Two qubits with XY exchange, and one mode with transverse coupling

With Pauli matrices X, Y, Z and an untruncated oscillator a, in units of a's quantum,
H = 0.25(Z₁ + Z₂) − 0.25(X₁X₂ + Y₁Y₂) + a†a + 0.4X₂(a + a†).
Bound the ground energy E from below, by sums of squares and by constraints on the ground state's moments.

Bounds are rounded outwards (lower ones down, upper ones up). Gaps and percentages come from the printed numbers, unless stated otherwise.

H is real and commutes with Z₁Z₂(−1)^(a†a). A Ritz state with up to 6 quanta gives E ≤ −0.62490268, which is S ≈ 0.125 below the uncoupled level at −0.500. Dropping the square A†A with A = 0.4X₂ + a leaves −0.16 + 0.25(Z₁ + Z₂) − 0.25(X₁X₂ + Y₁Y₂), so E ≥ −0.6600, a gap of 0.28 S.

Any other squares A†A may be dropped too, if what remains acts on the qubits alone. Letting A combine a, a† and qubit operators of the same symmetry gives −0.6272, closing 93% of that gap. No single further pair of terms, a Pauli operator times a lowering and a raising operator, gains much.

Allowing every A that is linear in the oscillator is the same as minimizing ⟨H⟩ over moments of degree 2 with all ⟨A†A⟩ ≥ 0, and gives −0.624944. An eigenstate also has ⟨[H, O]⟩ = 0, which that optimum violates. Of the most violated cases, these four gain most, with shares from unrounded bounds:
[H, X₁Z₂a] = −0.4iX₁Y₂ + 0.5iY₂a − X₁Z₂a + 0.5iY₁Z₂a − 0.8i(X₁Y₂a² + X₁Y₂a†a) has the mean −0.0010. Imposed alone, it closes 1.2% of what is left.
[H, iY₁Z₂a] = 0.4Y₁Y₂ + 0.5X₂a + 0.5X₁Z₂a − iY₁Z₂a + 0.8(Y₁Y₂a² + Y₁Y₂a†a) has the mean 7.7e-4. Imposed alone, it closes under 1% of what is left.
[H, iY₂a] = −0.4Z₂ + 0.5X₂a − iY₂a + 0.5X₁Z₂a − 0.8(Z₂a² + Z₂a†a) has the mean 7.7e-4. Imposed alone, it closes under 1% of what is left.
[H, Z₁a²] = −0.8Z₁X₂a − 2Z₁a² − 0.5i(X₁Y₂a² − Y₁X₂a²) has the mean −8.8e-4. Imposed alone, it closes under 1% of what is left.
A ground state has ⟨O†[H, O]⟩ ≥ 0 as well, since O cannot lower its energy. One case limits the fourth moment:
O = a²: ⟨0.8X₂a†²a + 2a†²a²⟩ ≤ 0.

In the table O runs over the products whose commutator fits the degree, and ⟨Oᵢ†[H, Oⱼ]⟩ is a positive matrix.
constraints | moments | lower bound | gap/S | time
degree 2: squares | 27 | −0.624944 | 3.3e-4 | 10 ms
and [H, O] | 27 | −0.624932 | 2.3e-4 | 20 ms
and O†[H, O] | 27 | −0.624932 | 2.3e-4 | 40 ms
degree 4: squares alone | 65 | −0.624944 | 3.3e-4 | 30 ms
and O†[H, O] for O = a² | 65 | −0.62490299 | 2.5e-6 | 30 ms
and [H, O] | 65 | −0.62490295 | 2.2e-6 | 30 ms
and O†[H, O] | 65 | −0.62490269* | 8.0e-8 | 90 ms
*Proved, but the solver was too inaccurate to tell whether these constraints give more.
Squares of degree 4 alone gain nothing, as their quartic terms cannot cancel. The solver's residuals are bounded with the ground state's ‖aᵏψ‖ ≤ 0.4ᵏ, which follows from taking those powers for O. Maximizing ⟨H⟩ under the last row's constraints gives E ≤ −0.6249026 with no trial state.

With ⟨H⟩ held below the Ritz bound, the sixth row encloses these moments of the equal mixture of ground states:
moment | first row's optimum (uncertified) | proved
⟨Z₁⟩ | −0.556 | [−0.98, −0.13]
⟨Z₂⟩ | −0.405 | [−0.83, 0.02]
⟨X₁X₂⟩ | 0.556 | [0.13, 0.98]
⟨Y₁Y₂⟩ | 0.405 | [−0.02, 0.83]
⟨X₂a⟩ | −0.324 | [−0.3241, −0.3240]
⟨a²⟩ | 0.130 | [0.1296, 0.1297]
⟨a†a⟩ | 0.115 | [0.1147, 0.1148]